Symmetry sectors of spinless fermions on a graph of five sites and five bonds

The bonds ⟨ij⟩ are 1–2, 2–3, 2–4, 2–5, 4–5. N fermions have H = Σ [V nᵢnⱼ − t(cᵢ†cⱼ + cⱼ†cᵢ)]. Enclose the lowest eigenvalue E₀, and find its symmetry, for
  (a) N = 3; t = 1; V = 6
  (b) N = 3; t = 2; V = 3
  (c) N = 3; t = −1; V = 6 on 4–5 and −1 elsewhere
  (d) N = 3; t = 1; V = 2

Bounds are rounded outwards (lower ones down, upper ones up).

(a) Label each site by its occupation, and order the creation operators by site. A symmetry relabels them, and reordering gives a sign. Split the 10 states by their signs under the site swap (1 3)(4 5) and the site swap (1 3). In a sector, the amplitudes of a few configurations fix the rest, and each row below gives Hψ at one of them.

Sector (+ +), on 11010: one level, 11.

Sector (+ −), on 11010, 10110, 10011: [[13, −1, 1], [−2, 1, 0], [2, 0, 6]]. Each diagonal entry, less the sizes of the rest of its row, gives the start of a Gershgorin disc: 11, −1, 4. So no level is below −1.

Sector (− +), on 11010, 10011, 01011: [[13, 1, 0], [2, 6, −1], [0, −2, 18]]. Gershgorin's discs start at 12, 3, 16. So no level is below 3.

Sector (− −), on 11100, 11010, 10110: [[12, 0, 2], [0, 11, −1], [1, −2, −1]]. Its characteristic polynomial is x³ − 22x² + 105x + 178. At x = −1.32 − u, it is −(u³ + 25.96u² + 168.3072u + 1.23…), which has no zero for u ≥ 0, and at x = −1.31 it has the other sign, about 0.45. So the lowest root lies between −1.32 and −1.31.

So −1.32 ≤ E₀ ≤ −1.31, in sector (− −). Every level of the other sectors is at least 0.31 higher. A bound from the fully symmetric sector alone would have been false.

(b) Split the 10 states by their signs under the site swap (1 3)(4 5) and the site swap (1 3).

Sector (+ +), on 11010: one level, 4.

Sector (+ −), on 11010, 10110, 10011: [[8, −2, 2], [−4, 2, 0], [4, 0, 3]]. Gershgorin's discs start at 4, −2, −1. So no level is below −2.

Sector (− +), on 11010, 10011, 01011: [[8, 2, 0], [4, 3, −2], [0, −4, 9]]. Gershgorin's discs start at 6, −3, 5. So no level is below −3.

Sector (− −), on 11100, 11010, 10110: [[6, 0, 4], [0, 4, −2], [2, −4, −2]]. Its polynomial is x³ − 8x² − 12x + 128. At x = −3.84 − u, it is −(u³ + 19.52u² + 93.6768u + 0.507…), and at x = −3.83 it is about 0.43. So the lowest root lies between −3.84 and −3.83.

So −3.84 ≤ E₀ ≤ −3.83, in sector (− −). Every level of the other sectors is at least 0.83 higher. A bound from the fully symmetric sector alone would have been false.

(c) Split the 10 states by their signs under the site swap (1 3)(4 5) and the site swap (1 3).

Sector (+ +), on 11010: one level, −1.

Sector (+ −), on 11010, 10110, 10011: [[−3, 1, −1], [2, −1, 0], [−2, 0, 6]]. Its polynomial is x³ − 2x² − 25x − 8. At x = −3.9 − u, it is −(u³ + 13.7u² + 36.23u + 0.239), and at x = −3.89 it is about 0.12. So the lowest root lies between −3.9 and −3.89.

Sector (− +), on 11010, 10011, 01011: [[−3, −1, 0], [−2, 6, 1], [0, 2, 4]]. Its polynomial is x³ − 7x² − 10x + 74. At x = −3.23 − u, it is −(u³ + 16.69u² + 66.5187u + 0.428…), and at x = −3.22 it is about 0.23. So the lowest root lies between −3.23 and −3.22.

Sector (− −), on 11100, 11010, 10110: [[−2, 0, −2], [0, −1, 1], [−1, 2, 1]]. Its polynomial is x³ + 2x² − 5x − 8. At x = −2.8 − u, it is −(u³ + 6.4u² + 7.32u + 0.272), and at x = −2.7 it is 0.397. So the lowest root lies between −2.8 and −2.7.

So −3.9 ≤ E₀ ≤ −3.89, in sector (+ −). Every level of the other sectors is at least 0.66 higher. A bound from the fully symmetric sector alone would have been false.

(d) Split the 10 states by their signs under the site swap (1 3)(4 5) and the site swap (1 3).

Sector (+ +), on 11010: one level, 3.

Sector (+ −), on 11010, 10110, 10011: [[5, −1, 1], [−2, 1, 0], [2, 0, 2]]. Gershgorin's discs start at 3, −1, 0. So no level is below −1.

Sector (− +), on 11010, 10011, 01011: [[5, 1, 0], [2, 2, −1], [0, −2, 6]]. Gershgorin's discs start at 4, −1, 4. So no level is below −1.

Sector (− −), on 11100, 11010, 10110: [[4, 0, 2], [0, 3, −1], [1, −2, −1]]. Its polynomial is x³ − 6x² + x + 26. At x = −1.77 − u, it is −(u³ + 11.31u² + 31.6387u + 0.112…), and at x = −1.76 it is about 0.20. So the lowest root lies between −1.77 and −1.76.

So −1.77 ≤ E₀ ≤ −1.76, in sector (− −). Every level of the other sectors is at least 0.76 higher. A bound from the fully symmetric sector alone would have been false.